Ground-state bootstrap of coupled anharmonic modes

On the whole of ℝ², with ħ = 1, H = ½(p_x² + p_y²) + V and
  V = 0.5x⁴ + 0.5y² + 0.5y⁴ + 0.5xy.
Bound the ground energy E₀ on both sides.

Bounds, including derived ones, are rounded outwards (lower ones down, upper ones up). Widths and growth factors come from the printed numbers, and keep two significant digits.

The ground state is invariant under (x, y) → (−x, −y). The partial derivatives of V are
  V_x = 2x³ + 0.5y
  V_y = 2y³ + 0.5x + y
Stationarity, ⟨[H, O]⟩ = 0, gives
  O = xp_x: ⟨p_x²⟩ = 2⟨x⁴⟩ + 0.5⟨xy⟩
  O = yp_y: ⟨p_y²⟩ = 2⟨y⁴⟩ + 0.5⟨xy⟩ + ⟨y²⟩
  O = xp_y − yp_x: −2⟨x³y⟩ + 2⟨xy³⟩ + 0.5⟨x²⟩ + ⟨xy⟩ − 0.5⟨y²⟩ = 0
So E₀ = ⟨ε⟩, with ε = 1.5x⁴ + 1.5y⁴ + xy + y².

Every state has ⟨O†O⟩ ≥ 0, and the ground state also has ⟨O†[H, O]⟩ ≥ 0, as O cannot lower its energy. For O = ∂_x + W, with a polynomial W, these are ⟨P⟩ ≥ 0 and ⟨N⟩ ≥ 0, where
  P = xV_x + W² − W_x, N = ½V_xx − 2WV_x + 0.5|∇W|², and likewise in the other variables.

From below:
  O = ∂_x + x + 0.2y: P₁ = 2x⁴ + x² + 0.9xy + 0.04y² − 1
  O = ∂_y + 0.2x + 1.3y: P₂ = 2y⁴ + 0.04x² + 1.02xy + 2.69y² − 1.3
  ε − 0.5P₁ − 0.5P₂ = 0.5x⁴ + 0.5y⁴ − 0.52x² + 0.04xy − 0.365y² + 1.15
This equals 0.92 + vᵀGv, where the positive pivots of G's Gaussian elimination show that it is a sum of squares:
  v = (y², xy, x², 1), G = [0.5, 0, −0.02, −0.1825; 0, 0.04, 0, 0.02; −0.02, 0, 0.5, −0.26; −0.1825, 0.02, −0.26, 0.23], pivots ≈ 0.50, 0.040, 0.50, 0.010
Hence E₀ ≥ 0.92.

From above:
  O = ∂_x + 2.1x: N₃ = −8.4x⁴ + 3x² − 2.1xy + 2.205
  O = ∂_y + 2.1y: N₄ = −8.4y⁴ − 2.1xy − 1.2y² + 2.705
  −ε − 0.23N₃ − 0.25N₄ = 0.432x⁴ + 0.6y⁴ − 0.69x² + 0.008xy − 0.7y² − 1.1834
This equals −1.69 + Σ vᵀGv:
  v = (y², x², 1), G = [0.6, 0, −0.3535; 0, 0.432, −0.3475; −0.3535, −0.3475, 0.5066], pivots ≈ 0.60, 0.43, 0.019
  v = (y, x), G = [0.007, 0.004; 0.004, 0.005], pivots ≈ 0.0070, 0.0027
Hence E₀ ≤ 1.69.

Give weight 1 to x and y and weight 2 to each momentum. Both conditions, for all O up to a total weight, and stationarity, for products of two such O, form a semidefinite program in the moments. Its least and greatest ⟨H⟩ bound E₀, and its duals are checked exactly. The width between the bounds is relative to the zero-point energy, E₀ − min V ≈ 1.22.

constraints | free moments | lower | upper | width | seconds
⟨V⟩ with position moments only | 8 | −0.0074 | none | — | 0.02
weight 2, without ⟨O†[H, O]⟩ ≥ 0 | 7 | 0.94 | none | — | 0.02
weight 2 (8 operators) | 7 | 0.94 | 1.66 | 0.59 | 0.05
weight 3 (16 operators) | 15 | 1.2146 | 1.246 | 0.026 | 0.07
weight 4 (30 operators) | 24 | 1.217050 | 1.21751 | 3.8×10⁻⁴ | 0.1
weight 5 (50 operators) | 39 | 1.21706138 | 1.21706203 | 5.3×10⁻⁷ | 0.6
weight 6 (80 operators) | 55 | 1.21706140 | 1.21706141 | 8.2×10⁻⁹ | 2

Trial states give E₀ ≤ 1.2264 (Hartree product) and E₀ ≤ 1.21706141 (44 oscillator states a variable). The bootstrap's upper bound passes the first at weight 4.

With constraints left out at weight 4, each bound's distance from the opposite end of the best interval, [1.21706140, 1.21706141], grows by the factor in brackets:

restriction | lower | upper
no product of two momenta | 1.216971 (×7.9) | 1.21755 (×1.1)
no O above weight 2 mixes variables | 1.217002 (×5.2) | 1.21777 (×1.6)
⟨O†O⟩ only without momenta | 1.02 (×17000) | 1.289 (×160)
⟨O†[H, O]⟩ ≥ 0 only to weight 3, stationarity kept | 1.2146 (×220) | 1.246 (×65)
⟨O†O⟩ only to weight 3 | 1.2148 (×200) | 1.2263 (×21)

The same constraints bound other means. The further columns are uncertified.

mean of | certified at weight 4 | a loose optimum at weight 2, without ⟨O†[H, O]⟩ ≥ 0 | Hartree product state
x² | [0.3662, 0.3674] | 0.52 | 0.36
y² | [0.30986, 0.31019] | 0.39 | 0.31
xy | [−0.03758, −0.03725] | −0.085 | 0 within 10⁻⁴
x⁴ | [0.36256, 0.36280] | 0.27 | 0.35
p_x² | [0.70641, 0.70687] | 0.50 | 0.71

O = x − 0.45y − 0.07x³ + 0.01x²y − 0.01xy² has zero mean, ⟨O[H, O]⟩ ≤ 0.527 and ⟨O²⟩ ≥ 0.408, so E₁ − E₀ ≤ 1.292 (diagonalization gives 1.285). The variance of x is at least 0.366, so the dipole sum rule makes its polarizability at least 4 × 0.366² ≥ 0.535. The harmonic approximation min V + ½Σω, with min V ≈ −0.0074 and ω ≈ 0.62, 1.22, gives 0.9126, which is provably too low.